Casimir bounds for a Heisenberg magnet in a field on an infinite triangular tube

Site i has spin sᵢ and spin vector Sᵢ (ħ = 1). H is the sum of h over all shifts of the site numbers by multiples of 3. Enclose the ground-state energy per cell, e₀, for
  (a) h = 2S₁·S₂ + 2S₁·S₃ + S₁·S₄ + 2S₂·S₃ + S₂·S₅ + S₃·S₆ − 10(S₁ᶻ + S₂ᶻ + S₃ᶻ), with all spins 3/2
  (b) h = 2S₁·S₂ + 2S₁·S₃ + S₁·S₄ + 2S₂·S₃ + 2S₂·S₅ + S₃·S₆ − 9(S₁ᶻ + S₂ᶻ + S₃ᶻ), with all spins 1

Bounds are rounded outwards (lower ones down, upper ones up). Percentages come from the rounded numbers as printed.

(a) Giving each term its own lowest eigenvalue, e₀ ≥ −315/4. Larger blocks can do better, and the addition of angular momenta solves some of them. Translates of a term count as the same term.

Two groups of sites whose spins add up to p and q have, at total spin S, a scalar product of at least [S(S+1) − p(p+1) − q(q+1)]/2. When a block's field μ equals one of its allowed values of S, S(S+1)/2 − μS is least there. Allowing single bonds to take shares of the field, write h as the sum of the left sides in
  S₄·S₁ − 2(S₁ + S₄)ᶻ ≥ (6 − 2·(15/4))/2 − 4 = −19/4
  2[S₁·S₂ − (S₁ + S₂)ᶻ] ≥ 2[(2 − 2·(15/4))/2 − 1] = −15/2
  2[S₁·S₃ − 2(S₁ + S₃)ᶻ] ≥ 2[(6 − 2·(15/4))/2 − 4] = −19/2
  S₅·S₂ − 2(S₂ + S₅)ᶻ ≥ −19/4
  2[S₂·S₃ − 2(S₂ + S₃)ᶻ] ≥ −19/2
  S₆·S₃ − (S₃ + S₆)ᶻ ≥ (2 − 2·(15/4))/2 − 1 = −15/4
The shared terms add up: −1·4 − 2 − 2·2 = −10 for S₁ᶻ; −2 − 1·4 − 2·2 = −10 for S₂ᶻ; −2·2 − 2·2 − 1·2 = −10 for S₃ᶻ. So e₀ ≥ −159/4 = −39.75.

If the spins of two groups of sites add up to p ≥ q, the scalar product of their spin vectors is at least −q(p + 1). Allowing stars (a site with some of its neighbours), write h as the sum of the left sides in
  (3/4)[S₄·S₁ − 2(S₁ + S₄)ᶻ] ≥ (3/4)[(6 − 2·(15/4))/2 − 4] = −57/16
  (7/4)[S₁·S₂ − 2(S₁ + S₂)ᶻ] ≥ (7/4)[(6 − 2·(15/4))/2 − 4] = −133/16
  (7/4)[S₁·S₃ − 2(S₁ + S₃)ᶻ] ≥ −133/16
  (3/4)[S₅·S₂ − 2(S₂ + S₅)ᶻ] ≥ −57/16
  (7/4)[S₂·S₃ − 2(S₂ + S₃)ᶻ] ≥ −133/16
  (3/4)[S₆·S₃ − 2(S₃ + S₆)ᶻ] ≥ −57/16
  (1/8)S₄·(S₁ + S₅ + S₆ + S₇) ≥ −(1/8)·(3/2)·7 = −21/16
  (1/8)S₅·(S₂ + S₄ + S₆ + S₈) ≥ −21/16
  (1/8)S₆·(S₃ + S₄ + S₅ + S₉) ≥ −21/16
Here 3/4 + (1/8)·2 = 1 for S₁·S₄, S₂·S₅, S₃·S₆; −(3/4)·4 − (7/4)·2 − (7/4)·2 = −10 for S₁ᶻ; 7/4 + 1/8 + 1/8 = 2 for S₁·S₂, S₁·S₃, S₂·S₃; −(7/4)·2 − (3/4)·4 − (7/4)·2 = −10 for S₂ᶻ; −(7/4)·2 − (7/4)·2 − (3/4)·4 = −10 for S₃ᶻ. So e₀ ≥ −633/16 = −39.5625.

Over all pairs of a group with total spin S, Σ Sᵢ·Sⱼ = [S(S+1) − Σ sᵢ(sᵢ+1)]/2. Allowing fully connected groups, write h as the sum of the left sides in
  S₄·S₁ − 2(S₁ + S₄)ᶻ ≥ −19/4
  S₅·S₂ − 2(S₂ + S₅)ᶻ ≥ −19/4
  S₆·S₃ − 2(S₃ + S₆)ᶻ ≥ −19/4
  S₁·S₂ + S₁·S₃ + S₂·S₃ − (5/2)(S₁ + S₂ + S₃)ᶻ ≥ (35/4 − 3·(15/4))/2 − 25/4 = −15/2
  S₁·S₂ + S₁·S₃ + S₂·S₃ − (7/2)(S₁ + S₂ + S₃)ᶻ ≥ (63/4 − 3·(15/4))/2 − 49/4 = −10
Here −1·4 − 1·(5/2) − 1·(7/2) = −10 for S₁ᶻ, S₂ᶻ, S₃ᶻ; 1 + 1 = 2 for S₁·S₂, S₁·S₃, S₂·S₃. So e₀ ≥ −127/4 = −31.75. Allowing bipartite blocks (two groups with every bond between them) gains nothing.

For an upper bound, take the state, repeated every six sites, with
  S₂ + S₄ (spin 3) and S₁ + S₅ (spin 3) coupled to spin 4 up, with scalar product −2 and ⟨S₁ᶻ⟩ = ⟨S₂ᶻ⟩ = ⟨S₄ᶻ⟩ = ⟨S₅ᶻ⟩ = 1
  S₃ᶻ = S₆ᶻ = 3/2
In a group of sites at its largest spin p, Sᵢ acts as sᵢ/p times the group's spin, and an inner bond gives sᵢsⱼ. The moments follow from a rule: if spins p and q are coupled to total spin S with Sᶻ = S, the first has the mean z component [S(S+1) + p(p+1) − q(q+1)]/(2S + 2). A bond between separate factors of the state gives ⟨Sᵢᶻ⟩⟨Sⱼᶻ⟩. Two cells give e₀ ≤ [2·(−1/2) + 2·(3/2) − 1/2 + 2·(3/2) − 1/2 + (3/2)·(3/2) + 2·(−1/2) + 2·(3/2) + 1 + 2·(3/2) + 1 + (3/2)·(3/2) − 10·7]/2 = −109/4 = −27.25.

Hence −31.75 ≤ e₀ ≤ −27.25, a gap of 17% of the trial energy's depth below the spectrum's mean (at 0).

(b) Term by term, e₀ ≥ −47.

Allowing single bonds to take shares of the field, write h as the sum of the left sides in
  S₄·S₁ − 2(S₁ + S₄)ᶻ ≥ (6 − 2·2)/2 − 4 = −3
  2[S₁·S₂ − (S₁ + S₂)ᶻ] ≥ 2[(2 − 2·2)/2 − 1] = −4
  S₁·S₃ − (S₁ + S₃)ᶻ ≥ (2 − 2·2)/2 − 1 = −2
  S₁·S₃ − 2(S₁ + S₃)ᶻ ≥ −3
  (3/2)[S₅·S₂ − (S₂ + S₅)ᶻ] ≥ (3/2)[(2 − 2·2)/2 − 1] = −3
  (1/2)[S₅·S₂ − 2(S₂ + S₅)ᶻ] ≥ (1/2)[(6 − 2·2)/2 − 4] = −3/2
  2[S₂·S₃ − (S₂ + S₃)ᶻ] ≥ −4
  S₆·S₃ − 2(S₃ + S₆)ᶻ ≥ −3
Here −1·4 − 2 − 1 − 1·2 = −9 for S₁ᶻ; −2 − (3/2)·2 − (1/2)·4 − 2 = −9 for S₂ᶻ; 1 + 1 = 2 for S₁·S₃; −1 − 1·2 − 2 − 1·4 = −9 for S₃ᶻ; 3/2 + 1/2 = 2 for S₂·S₅. So e₀ ≥ −47/2 = −23.5. Allowing stars gains nothing.

Allowing fully connected groups, write h as the sum of the left sides in
  S₄·S₁ − 2(S₁ + S₄)ᶻ ≥ −3
  2[S₅·S₂ − (S₂ + S₅)ᶻ] ≥ −4
  S₆·S₃ − 2(S₃ + S₆)ᶻ ≥ −3
  S₁·S₂ + S₁·S₃ + S₂·S₃ − 2(S₁ + S₂ + S₃)ᶻ ≥ (6 − 3·2)/2 − 4 = −4
  S₁·S₂ + S₁·S₃ + S₂·S₃ − 3(S₁ + S₂ + S₃)ᶻ ≥ (12 − 3·2)/2 − 9 = −6
Here −1·4 − 1·2 − 1·3 = −9 for S₁ᶻ, S₃ᶻ; −2·2 − 1·2 − 1·3 = −9 for S₂ᶻ; 1 + 1 = 2 for S₁·S₂, S₁·S₃, S₂·S₃. So e₀ ≥ −20. Allowing bipartite blocks gains nothing.

For an upper bound, take the state, repeated every six sites, with
  S₃ + S₅ (spin 2) and S₂ + S₆ (spin 2) coupled to spin 3 up, with scalar product 0 and ⟨S₂ᶻ⟩ = ⟨S₃ᶻ⟩ = ⟨S₅ᶻ⟩ = ⟨S₆ᶻ⟩ = 3/4
  S₁ᶻ = S₄ᶻ = 1
Two cells give e₀ ≤ [2·(3/4) + 2·(3/4) + 1 + 2·(3/4) + 2·(3/4) + 1 + 2·(3/4)·(3/4) + (3/4)·(3/4) − 9·5]/2 = −565/32 ≤ −17.6562.

Hence −20 ≤ e₀ ≤ −17.6562, a gap of 13% of the trial energy's depth below the spectrum's mean (at 0).